Raising a lower bound with many small moment matrices: the out-of-plane π and unpaired electrons of the radical cation of nitrosyl fluoride with its O–N bond stretched to 1.25 Å

FNO⁺, the radical cation of nitrosyl fluoride (SMILES O=NF), with its O–N bond stretched from 1.11 to 1.25 Å. It lies in the xy plane. We keep 5 electrons in 4 localized ROHF/cc-pVDZ orbitals of the doublet, and freeze the other 18. Filled in the mean field: 1 = pz(F), 2 = πz(O–N). Half filled: 3 = π*(O–N). Empty: 4 = πz*(O–N).

Let a_p and b_p remove an up and a down electron from orbital p, and E_pq = a_p†a_q + b_p†b_q. Then H = Σ h_pq E_pq + ½ Σ (pq|rs) (E_pq E_rs − δ_qr E_ps) is defined by these rounded integrals, with h_pq = h_qp and (pq|rs) = (qp|rs) = (rs|pq). Any others are set to zero. That can drop small repulsion integrals. With that and the rounding, this H is only a model of the active space. Energies are in millihartree.
h11 = −2769, h22 = −2849, h33 = −2802, h44 = −2409, h12 = −24, h14 = −4, h24 = −100
(11|11) = 849, (11|22) = 271, (11|33) = 278, (11|44) = 410, (22|22) = 666, (22|33) = 627, (22|44) = 513, (33|33) = 727, (33|44) = 475, (44|44) = 617
(12|12) = 8, (13|13) = 3, (14|14) = 66, (23|23) = 29, (24|24) = 143, (34|34) = 17
(11|12) = −9, (11|14) = 141, (11|24) = −70, (22|12) = −13, (22|14) = −60, (22|24) = 111, (33|12) = −17, (33|14) = −46, (33|24) = 122, (44|12) = 22, (44|14) = −59, (44|24) = −69
(12|14) = −13, (12|24) = −29, (13|23) = −2, (13|34) = −3, (14|24) = 8, (23|34) = 12

E₀ is the lowest energy of this finite-basis H for 5 electrons with total spin 1/2. ⟨H⟩ is linear in the moments γ_pq = ⟨E_pq⟩ and Γ(pq|rs) = ⟨E_pq E_rs⟩ − δ_qr γ_ps, the spin-free one- and two-electron reduced density matrices (RDMs). As H is real, we can take the state to be real, with γ_pq = γ_qp and Γ(pq|rs) = Γ(rs|pq) = Γ(qp|sr). Minimizing ⟨H⟩ over all values of the moments that meet a chosen set of necessary conditions is a semidefinite program, and gives a lower bound (the variational 2-RDM method, or bootstrap).

Our operators are the excitations E_pq, the triplet excitations M_pq = √6 b_p†a_q, the singlet pairs S_pq = b_q a_p + b_p a_q, the triplet pairs T_pq = √6 a_q a_p, the hole pairs S† and T†, and c_p = √2 a_p and c†. The square roots only clear fractions. Averaging a state over all directions of its spin leaves γ and Γ unchanged, so we always do so, for trial states too. Then γ and Γ determine the averages of our operators' products. Normal ordering gives
⟨E_pq†E_rs⟩ = δ_pr γ_qs + Γ(qp|rs)
⟨S_pq†S_rs⟩ = Γ(pr|qs) + Γ(ps|qr)
⟨T_pq†T_rs⟩ = Γ(pr|qs) − Γ(ps|qr)
For holes, add 2δ_pq w_rs + 2δ_rs w_pq − δ_ps w_rq − δ_rq w_ps to each Γ(pq|rs), where w = δ − γ.

The N-representability conditions that we impose are:
- Sum rules, two for the number of electrons and one for the total spin: Σ γ_pp = 5, Σ_r Γ(pq|rr) = 4γ_pq and Σ Γ(pq|qp) = −4.
- Box bounds: 0 ≤ γ_pp ≤ 2, 0 ≤ Γ(pp|qq) ≤ 4, and any other γ is within ±1 and Γ within ±2.
- ⟨A†A⟩ ≥ 0 for each single operator A above.
- The square O†O has ⟨O†O⟩ ≥ 0 for every real combination O of the operators in a chosen basis, so that their moment matrix ⟨A†B⟩ is positive semidefinite. It has a block for each type of operator, and the constant 1 counts as type E. Complete blocks give the P (S, T), Q (S†, T†) and G (E, M) conditions.

This H is small enough to diagonalize, so we do that first. To make a trial state, we take the main kets of the exact lowest state, and optimize and round their amplitudes. This trial state, which we don't normalize, gives an upper bound. In its kets, pq creates the singlet pair a_p†b_q† + a_q†b_p†, pp creates a_p†b_p†, and a lone p creates a_p†.
ψ = 50|11 22 3⟩ − 8|11 44 3⟩ − 4|11 24 3⟩ − 3|11 23 4⟩ − 2|22 44 3⟩
Its energy is U ≈ −9703.690, and its correlation energy, counted from its first ket, is 27. The orbitals hold 2.00, 1.94, 1.00 and 0.06 electrons. By the gap we mean U minus the lower bound, and by a gain or loss a rise or fall of the lower bound. We also solve with complete blocks beforehand, and use that bound and E₀ to judge our progress and decide when to stop.

We start with these operators in the basis:
Complete blocks: M, T
The bound is then −10282.

Small matrices are cheaper than large ones, so instead of enlarging that basis we now choose small sets of operators of one type, and require each set's own moment matrix to be positive semidefinite. Sets may overlap. A step can start a new set, extend one, or merge two, and its cost is the number of new entries below the diagonal. At each step we look for moves that would rule out the current minimizer, and shortlist them by cheap estimates that use ψ. We try each candidate by solving again, and keep the one that gains most for its cost. Those that we show or work through are picked afterwards: the best of each sort of move, and a random sample of the others. Choices are made before rounding, and ties or very near ties are broken arbitrarily. Gains, losses and computed bounds follow from the rounded gaps, so a very small gain or loss shows as zero. Moments, matrix entries, weights and other diagnostics are each rounded from unrounded values, so they can disagree in the last digits, or show as zero when small. Numbers are computed in floating point unless they are called proved. Proved bounds are rounded outwards, and the windows between them come from the printed numbers, as do percentages. By the minimizer we mean the optimal moments, taken near their analytic centre if they aren't unique.

Steps 1 to 12, showing only what we keep:
step | gap | choice | cost | gain
1 | 578 | start {S11†, S14†} | 1 | 257
2 | 321 | start {T12†, T14†} | 1 | 117
3 | 204.4 | start {S11†, S44†} | 1 | 36.9
4 | 167.5 | start {S24†, S44†} | 1 | 29.5
5 | 138.0 | start {T13†, T23†} | 1 | 25.0
6 | 113.0 | start {S22†, S33†} | 1 | 18.7
7 | 94.3 | merge {S11†, S44†} and {S24†, S44†} | 1 | 10.8
8 | 83.5 | start {S12†, S14†} | 1 | 11.0
9 | 72.5 | start {S24, S44} | 1 | 11.5
10 | 61.0 | start {S22†, S44†} | 1 | 21.2
11 | 39.8 | merge {S11†, S14†} and {S11†, S24†, S44†} | 2 | 12.7
12 | 27.07 | start {S13†, S23†} | 1 | 3.03

The dual solution is a certificate: it writes ⟨H⟩ as the bound plus nonnegative terms, such as weighted squares. A term's slack is its value in ψ, so the slacks add up to the gap and show where the bound, or ψ, falls short. In a tight certificate, an operator's square can therefore have a large weight only if the operator nearly annihilates ψ. A certificate's split into squares isn't unique, so squares that we quote in different places can come from different splits.

Step 13. The gap is 24.04. We try 21 candidates, and show 5.
Terms with most slack, taking at most one from each block: the square of M34 − 0.2 M23 − 0.15 M32 − 0.11 M43 + … with weight 24 has 5; the square of S22† + 0.29 S44† with weight 59 has 3.6; the square of T23† − 0.42 T13† with weight 31 has 2.9.
The minimizer has γ44 = 0.28 (0.06 in ψ). For A = T14†, B = T12† and C = T24†,
⟨A†A⟩ = 6 − 3γ11 − 3γ44 + Γ(11|44) − Γ(14|41) = 0.11
⟨A†B⟩ = −3γ24 + Γ(11|24) − Γ(12|41) = 0.15, ⟨B†B⟩ = 6 − 3γ11 − 3γ22 + Γ(11|22) − Γ(12|21) = 0.20
⟨A†C⟩ = −3γ12 + Γ(12|44) − Γ(14|42) = −0.27, ⟨B†C⟩ = 3γ14 + Γ(12|24) − Γ(14|22) = 0.21, ⟨C†C⟩ = 6 − 3γ22 − 3γ44 + Γ(22|44) − Γ(24|42) = 0.29
So O = A − 0.8B + 0.8C has ⟨O†O⟩ = −0.52, against 0.007 in ψ.
candidate | a violated O | ⟨O†O⟩ | in ψ | cost | gain
merge {S22†, S33†} and {S22†, S44†} | S22† + S33† + 0.4 S44† | −0.33 | 0.22 | 1 | 1.98
add S12† to {S22†, S33†} | S12† − S33† | −0.46 | 0 | 2 | 0.44
add T24† to {T12†, T14†} | T14† − 0.8 T12† + 0.8 T24† | −0.52 | 0.007 | 2 | 3.87
start {S11†, S12†} | S11† − 0.9 S12† | −0.19 | 0.006 | 1 | 0.91
start {S23†, S34†} | S23† + 0.3 S34† | −0.093 | 0.079 | 1 | 1.49
We merge {S22†, S33†} and {S22†, S44†}.

Step 14. The gap is 22.06. We try 20 candidates, and show 8.
Slack in each block or other part of the certificate, leaving out any that rounds to zero: single operators 2.0, M 9.6, S 1.6, S† 6.0, T† 2.9.
candidate | a violated O | ⟨O†O⟩ | in ψ | cost | gain
merge {S12†, S14†} and {S11†, S14†, S24†, S44†} | S11† − S12† + 0.6 S24† + 0.02 S44† | −0.32 | <0.001 | 3 | 3.47
add S22 to {S24, S44} | S44 − 0.7 S24 + 0.2 S22 | −0.13 | 0.030 | 2 | 3.51
add S11† to {S12†, S14†} | S11† − 0.9 S12† | −0.20 | 0.006 | 2 | 2.43
add S12† to {S22†, S33†, S44†} | S33† − 0.9 S12† | −0.44 | 0 | 3 | 1.02
start {S11†, S33†} | S33† + 0.9 S11† | −0.34 | 0.005 | 1 | 0.24
start {S12†, S33†} | S33† − 0.9 S12† | −0.44 | 0 | 1 | 0.42
start {S23†, S34†} | S23† + 0.3 S34† | −0.088 | 0.079 | 1 | 1.51
start {T14†, T24†} | T14† + 0.8 T24† | −0.13 | 0.007 | 1 | 0.46
We add S22 to {S24, S44}.

Step 15. The gap is 18.55. We try 19 candidates, and show 7.
candidate | a violated O | ⟨O†O⟩ | in ψ | cost | gain
merge {S12†, S14†} and {S11†, S14†, S24†, S44†} | S11† − S12† + 0.7 S24† − 0.02 S44† | −0.18 | 0.002 | 3 | 2.36
add T24† to {T12†, T14†} | T14† + 0.8 T24† − 0.7 T12† | −0.32 | 0.007 | 2 | 2.53
add T34† to {T13†, T23†} | T23† + 0.1 T34† | −0.032 | 0.077 | 2 | 1.35
start {S12†, S33†} | S33† − 0.9 S12† | −0.65 | 0 | 1 | 0.55
start {S23†, S34†} | S23† + 0.3 S34† | −0.060 | 0.079 | 1 | 1.17
start {S24†, S33†} | S33† + 0.8 S24† | −0.11 | 0.006 | 1 | 0.60
start {T23†, T34†} | T23† + 0.1 T34† | −0.032 | 0.077 | 1 | 1.20
We add T24† to {T12†, T14†}.

Step 16. The gap is 16.02. We try 20 candidates, and show 7.
Terms with most slack: the square of M24 + 0.2 M44 − 0.2 M42 − 0.19 M14 + … with weight 57 has 2.5; the square of T23† − 0.2 T13† with weight 23 has 2.1; the square of T23† with weight 22 has 2.0.
The minimizer has Γ(13|23) = 0.23 (0.00 in ψ; coefficient −4 in ⟨H⟩, counting every term with this moment), γ33 = 1.12 (1.00 in ψ), γ11 = 1.88, γ22 = 1.84, Γ(11|22) = 3.59, Γ(12|21) = −1.78 and Γ(33|33) = 0.24. For O = S33† − 0.9 S12†,
⟨O†O⟩ = [4 − 4γ33 + 2Γ(33|33)] + 0.81[2 − γ11 − γ22 + Γ(11|22) + Γ(12|21)] − 3.6Γ(13|23) = 0.00 + 0.07 − 0.83 = −0.76, against 0 in ψ.
candidate | a violated O | ⟨O†O⟩ | in ψ | cost | gain
merge {S12†, S14†} and {S11†, S14†, S24†, S44†} | S24† − 0.8 S12† + 0.8 S14† + 0.3 S11† − 0.1 S44† | −0.10 | 0.015 | 3 | 1.68
add S24† to {S12†, S14†} | S14† − 0.9 S12† + 0.8 S24† | −0.061 | 0.0062 | 2 | 1.05
add S34† to {S13†, S23†} | S23† + 0.2 S34† | −0.026 | 0.041 | 2 | 0.96
add S12† to {S22†, S33†, S44†} | S33† − 0.9 S12† | −0.76 | 0 | 3 | 0.99
add S24† to {S22†, S33†, S44†} | S33† + 0.7 S24† | −0.058 | 0.0047 | 3 | 0.88
start {S11†, S12†, S33†} | S33† − 0.8 S12† + 0.5 S11† | −1.0 | <0.01 | 3 | 1.35
start {T23†, T34†} | T23† + 0.1 T34† | −0.017 | 0.077 | 1 | 0.67
We start {T23†, T34†}.

Step 17. The gap is 15.35. We try 20 candidates, and show 8.
Slack by part: M 6.3, S 0.6, S† 4.6, T† 3.9.
candidate | a violated O | ⟨O†O⟩ | in ψ | cost | gain
merge {S12†, S14†} and {S11†, S14†, S24†, S44†} | S24† − 0.9 S12† + 0.9 S14† + 0.5 S11† − 0.1 S44† | −0.12 | 0.019 | 3 | 1.61
merge {S12†, S14†} and {S22†, S33†, S44†} | S33† − 0.9 S12† − 0.1 S22† + 0.01 S44† | −0.77 | 0.003 | 6 | 2.16
add S24† to {S12†, S14†} | S14† − 0.9 S12† + 0.8 S24† | −0.061 | 0.0062 | 2 | 1.02
add S33† to {S12†, S14†} | S33† − 0.9 S12† | −0.75 | 0 | 2 | 0.47
add S12† to {S22†, S33†, S44†} | S33† − 0.9 S12† | −0.75 | 0 | 3 | 0.97
start {E31, E32, E34} | E34 − 0.2 E31 + 0.2 E32 | −0.043 | 0.067 | 3 | 0.60
start {S12†, S33†} | S33† − 0.9 S12† | −0.75 | 0 | 1 | 0.46
start {S24†, S33†} | S33† + 0.7 S24† | −0.059 | 0.0047 | 1 | 0.41
We merge {S12†, S14†} and {S11†, S14†, S24†, S44†}.

Step 18. The gap is 13.74. We try 18 candidates, and show 8.
The minimizer has γ33 = 1.10 (1.00 in ψ). For A = T13† and B = T34†,
⟨A†A⟩ = 6 − 3γ11 − 3γ33 + Γ(11|33) − Γ(13|31) = 0.000
⟨A†B⟩ = 3γ14 + Γ(13|34) − Γ(14|33) = 0.18, ⟨B†B⟩ = 6 − 3γ33 − 3γ44 + Γ(33|44) − Γ(34|43) = 2.67
So O = A − 0.07B has ⟨O†O⟩ = −0.012, against 0.019 in ψ.
candidate | a violated O | ⟨O†O⟩ | in ψ | cost | gain
merge {S22†, S33†, S44†} and {S11†, S12†, S14†, S24†, S44†} | S33† − 0.8 S12† + 0.5 S11† + 0.1 S24† + 0.03 S14† | −1.0 | <0.01 | 8 | 2.72
add S11† to {S22†, S33†, S44†} | S11† + S33† | −0.49 | 0.006 | 3 | 0.92
add S22† to {S11†, S12†, S14†, S24†, S44†} | S11† + S22† + 0.3 S44† | −0.11 | 0.039 | 5 | 1.03
add S33† to {S11†, S12†, S14†, S24†, S44†} | S33† − 0.9 S12† | −0.80 | 0 | 5 | 1.82
start {E24, E33, E42} | E24 + 0.3 E42 + 0.2 E33 | −0.031 | 0.046 | 3 | 1.49
start {S12†, S33†} | S33† − 0.9 S12† | −0.80 | 0 | 1 | 0.60
start {S23†, S34†} | S23† + 0.1 S34† | −0.013 | 0.024 | 1 | 0.27
start {T13†, T34†} | T13† − 0.07 T34† | −0.012 | 0.019 | 1 | 0.20
We start {S12†, S33†}.

Step 19. The gap is 13.14. We try 18 candidates, and show 6.
The minimizer has Γ(34|43) = −0.12 (−0.02 in ψ; coefficient 17 in ⟨H⟩) and Γ(13|34) = 0.15 (0.00 in ψ; coefficient −6 in ⟨H⟩). For A = E34, B = E31 and C = E32,
⟨A†A⟩ = γ44 + Γ(34|43) = 0.016
⟨A†B⟩ = γ14 + Γ(13|34) = 0.154, ⟨B†B⟩ = γ11 + Γ(13|31) = 0.92
⟨A†C⟩ = γ24 + Γ(23|34) = −0.143, ⟨B†C⟩ = γ12 + Γ(13|32) = 0.00, ⟨C†C⟩ = γ22 + Γ(23|32) = 0.90
So O = A − 0.2B + 0.2C has ⟨O†O⟩ = −0.030, against 0.067 in ψ.
candidate | a violated O | ⟨O†O⟩ | in ψ | cost | gain
merge {S11†, S12†, S14†, S24†, S44†} and {S12†, S33†} | S11† + S33† | −1.1 | 0.01 | 4 | 1.22
add S34† to {S13†, S23†} | S23† − 0.6 S13† + 0.2 S34† | −0.034 | 0.042 | 2 | 0.49
add S11† to {S22†, S33†, S44†} | S11† + S33† | −1.1 | 0.01 | 3 | 1.53
start {E13, E31, E34} | E34 − 0.7 E13 − 0.4 E31 | −0.081 | 0.21 | 3 | 0.40
start {E31, E32, E34} | E34 − 0.2 E31 + 0.2 E32 | −0.030 | 0.067 | 3 | 0.54
start {S11†, S33†} | S11† + S33† | −1.1 | 0.01 | 1 | 0.86
We start {S11†, S33†}.

Step 20. The gap is 12.28. We try 18 candidates, and show 6.
The minimizer has γ33 = 1.09 (1.00 in ψ) and Γ(24|33) = −0.21 (−0.08 in ψ; coefficient 244 in ⟨H⟩). For A = S23†, B = S13† and C = S34†,
⟨A†A⟩ = 2 − γ22 − γ33 + Γ(22|33) + Γ(23|32) = 0.000
⟨A†B⟩ = −γ12 + Γ(12|33) + Γ(13|32) = 0.004, ⟨B†B⟩ = 2 − γ11 − γ33 + Γ(11|33) + Γ(13|31) = 0.03
⟨A†C⟩ = −γ24 + Γ(23|34) + Γ(24|33) = −0.11, ⟨B†C⟩ = −γ14 + Γ(13|34) + Γ(14|33) = 0.13, ⟨C†C⟩ = 2 − γ33 − γ44 + Γ(33|44) + Γ(34|43) = 0.90
So O = A − 0.6B + 0.2C has ⟨O†O⟩ = −0.033, against 0.042 in ψ.
candidate | a violated O | ⟨O†O⟩ | in ψ | cost | gain
merge {S22†, S33†, S44†} and {S11†, S33†} | S11† + S22† + 0.3 S44† | −0.11 | 0.039 | 2 | 0.67
merge {T13†, T23†} and {T23†, T34†} | T13† − 0.06 T34† | −0.011 | 0.015 | 1 | 0.30
add S34† to {S13†, S23†} | S23† − 0.6 S13† + 0.2 S34† | −0.033 | 0.042 | 2 | 0.47
start {E24, E33, E42} | E24 + 0.2 E33 + 0.2 E42 | −0.029 | 0.014 | 3 | 1.46
start {S23†, S34†} | S23† + 0.1 S34† | −0.012 | 0.024 | 1 | 0.21
start {T13†, T34†} | T13† − 0.06 T34† | −0.011 | 0.015 | 1 | 0.17
We start {E24, E33, E42}.

Step 21. The gap is 10.82. We try 18 candidates, and show 5.
Terms with most slack: the square of M34 − 0.14 M23 − 0.05 M32 + 0.05 M31 + … with weight 30 has 3.2; the square of T23† + 0.07 T34† with weight 24 has 1.8; the square of E24 + 0.22 E42 + 0.18 E33 with weight 115 has 1.6.
The minimizer has γ33 = 1.06 (1.00 in ψ) and Γ(24|33) = −0.18 (−0.08 in ψ; coefficient 244 in ⟨H⟩). For A = S23† and B = S34†,
⟨A†A⟩ = 2 − γ22 − γ33 + Γ(22|33) + Γ(23|32) = 0.001
⟨A†B⟩ = −γ24 + Γ(23|34) + Γ(24|33) = −0.157, ⟨B†B⟩ = 2 − γ33 − γ44 + Γ(33|44) + Γ(34|43) = 0.93
So O = A + 0.2B has ⟨O†O⟩ = −0.025, against 0.041 in ψ.
candidate | a violated O | ⟨O†O⟩ | in ψ | cost | gain
merge {S22†, S33†, S44†} and {S11†, S33†} | S11† + S22† + 0.3 S44† | −0.093 | 0.039 | 2 | 0.66
add the constant to {E24, E33, E42} | E24 + 0.7 E33 + 0.2 E42 − 0.6 | −0.072 | 0.0037 | 3 | 3.47
add S22† to {S11†, S12†, S14†, S24†, S44†} | S11† + S22† + 0.3 S44† | −0.093 | 0.039 | 5 | 1.04
start {S23†, S34†} | S23† + 0.2 S34† | −0.025 | 0.041 | 1 | 0.33
start {S24†, S33†} | S33† + 0.8 S24† | −0.046 | 0.0062 | 1 | 0.24
We add the constant to {E24, E33, E42}.

Step 22. The gap is 7.35. We try 20 candidates, and show 8.
The minimizer has Γ(34|43) = −0.09 (−0.02 in ψ; coefficient 17 in ⟨H⟩) and Γ(13|34) = 0.14 (0.00 in ψ; coefficient −6 in ⟨H⟩). For A = E34, B = E32 and C = E31,
⟨A†A⟩ = γ44 + Γ(34|43) = 0.006
⟨A†B⟩ = γ24 + Γ(23|34) = −0.18, ⟨B†B⟩ = γ22 + Γ(23|32) = 0.94
⟨A†C⟩ = γ14 + Γ(13|34) = 0.14, ⟨B†C⟩ = γ12 + Γ(13|32) = 0.00, ⟨C†C⟩ = γ11 + Γ(13|31) = 0.95
So O = A + 0.2B − 0.1C has ⟨O†O⟩ = −0.047, against 0.037 in ψ.
candidate | a violated O | ⟨O†O⟩ | in ψ | cost | gain
merge {S22†, S33†, S44†} and {S11†, S33†} | S11† + 0.8 S22† + 0.2 S44† | −0.055 | 0.0039 | 2 | 0.51
add E22 to {1, E24, E33, E42} | E24 + 0.6 E33 + 0.3 E22 + 0.2 E42 − 1 | −0.027 | 0.016 | 4 | 2.52
add S22† to {S11†, S12†, S14†, S24†, S44†} | S11† + 0.8 S22† + 0.2 S44† | −0.055 | 0.0039 | 5 | 0.83
start {E31, E32, E34} | E34 + 0.2 E32 − 0.1 E31 | −0.047 | 0.037 | 3 | 0.53
start {E32, E34, E43} | E34 + 0.2 E32 + 0.1 E43 | −0.032 | 0.037 | 3 | 0.41
start {S11†, S22†, S44†} | S11† + 0.8 S22† + 0.2 S44† | −0.055 | 0.0039 | 3 | 0.47
start {S13†, S34†} | S13† − 0.2 S34† | −0.020 | 0.041 | 1 | 0.41
start {T13†, T34†} | T13† − 0.05 T34† | −0.0069 | 0.012 | 1 | 0.19
We add E22 to {1, E24, E33, E42}.

Step 23. The gap is 4.83. We try 18 candidates, and show 6.
Slack by part: single operators 0.27, E 0.37, M 2.62, S 0.03, S† 1.09, T† 0.45.
candidate | a violated O | ⟨O†O⟩ | in ψ | cost | gain
merge {S22†, S33†, S44†} and {S11†, S33†} | S11† + 0.9 S22† + 0.2 S44† | −0.084 | 0.0010 | 2 | 0.57
merge {S11†, S12†, S14†, S24†, S44†} and {S11†, S33†} | S24† + S33† | −0.079 | 0.010 | 4 | 0.47
add S34† to {S13†, S23†} | S13† − 0.9 S23† − 0.2 S34† | −0.044 | 0.040 | 2 | 0.60
add S11† to {S22†, S33†, S44†} | S11† + 0.9 S22† + 0.2 S44† | −0.084 | 0.0010 | 3 | 0.57
start {S13†, S34†} | S13† − 0.1 S34† | −0.013 | 0.011 | 1 | 0.36
start {S24†, S33†} | S24† + S33† | −0.079 | 0.010 | 1 | 0.35
We start {S13†, S34†}.

Steps 24 to 30, showing only what we keep:
step | gap | choice | cost | gain
24 | 4.47 | start {S24†, S33†} | 1 | 0.44
25 | 4.03 | start {S33, S44} | 1 | 0.39
26 | 3.64 | merge {S13†, S23†} and {S13†, S34†} | 1 | 0.28
27 | 3.36 | merge {S22†, S33†, S44†} and {S11†, S33†} | 2 | 0.42
28 | 2.936 | merge {S22, S24, S44} and {S33, S44} | 2 | 0.372
29 | 2.564 | start {S14†, S33†} | 1 | 0.077
30 | 2.487 | start {E12, E21} | 1 | 0.075

We stop here to keep the program small. We end with 12 sets and 44 entries, for which the bound is −9706.102 and the gap is 2.412:
set | loss if removed
1, E22, E24, E33, E42 | 8.09
E12, E21 | 0.075
S22, S24, S33, S44 | 1.13
S11†, S12†, S14†, S24†, S44† | 17.82
S12†, S33† | 0.427
S24†, S33† | 0.142
S13†, S23†, S34† | 0.64
S11†, S22†, S33†, S44† | 6.41
S14†, S33† | 0.080
T13†, T23† | 0.041
T12†, T14†, T24† | 0.66
T23†, T34† | 0.000
Merging all the sets of each type would take 87 entries and leave a gap of 2.181.

Completing every block, which gives all of P, Q and G, would leave a gap of 1.776. Adding the T1 and T2 conditions as well, ⟨O†O + OO†⟩ ≥ 0 for every cubic O, would leave 0.193.

The sum-of-squares certificate for the conditions that we chose, rounded to rational numbers and verified in exact arithmetic, proves E₀ ≥ −9706.103. These are some of its main squares:
weight | operator | slack
172 | E24 + 0.57 E33 + 0.22 E22 − 0.91 + … | 0.30
141 | S11† + 0.64 S14† + 0.05 S44† + … | 0.06
87 | S11† + 0.2 S22† + 0.09 S44† + … | 0.09
84 | M24 − 0.31 M22 + 0.19 M44 − 0.14 M42 + … | 0.28
31 | M12 + 0.56 M14 + 0.26 M21 + 0.18 M44 + … | 0.10
19 | S44 − 0.63 S24 + 0.16 S33 + 0.13 S22 | 0.14
To see why E33 and the constant go together, note that E33|11 22 3⟩ = |11 22 3⟩. So this ket of ψ is annihilated by E33 − 1. Its square averages to 0 in ψ, against 1.0 for E33 alone.
Note that S11†|22 44 3⟩ = S44†|11 22 3⟩. These kets have amplitudes −2 and 50 in ψ, so they cancel in S11† + 0.04 S44†. Its square averages to 0 in ψ, against 0.0062 for S11† alone.
Since S11† puts an electron into the nearly full pz(F), it nearly annihilates ψ, and its square averages to only 0.0062 there.

With the trial state, we have proved −9706.103 ≤ E₀ ≤ −9703.690, a window of 2.413, or 8.9% of ψ's correlation energy. Our earlier diagonalization gave E₀ ≈ −9703.882, so the lower bound is off by 2.221 and the upper by 0.192.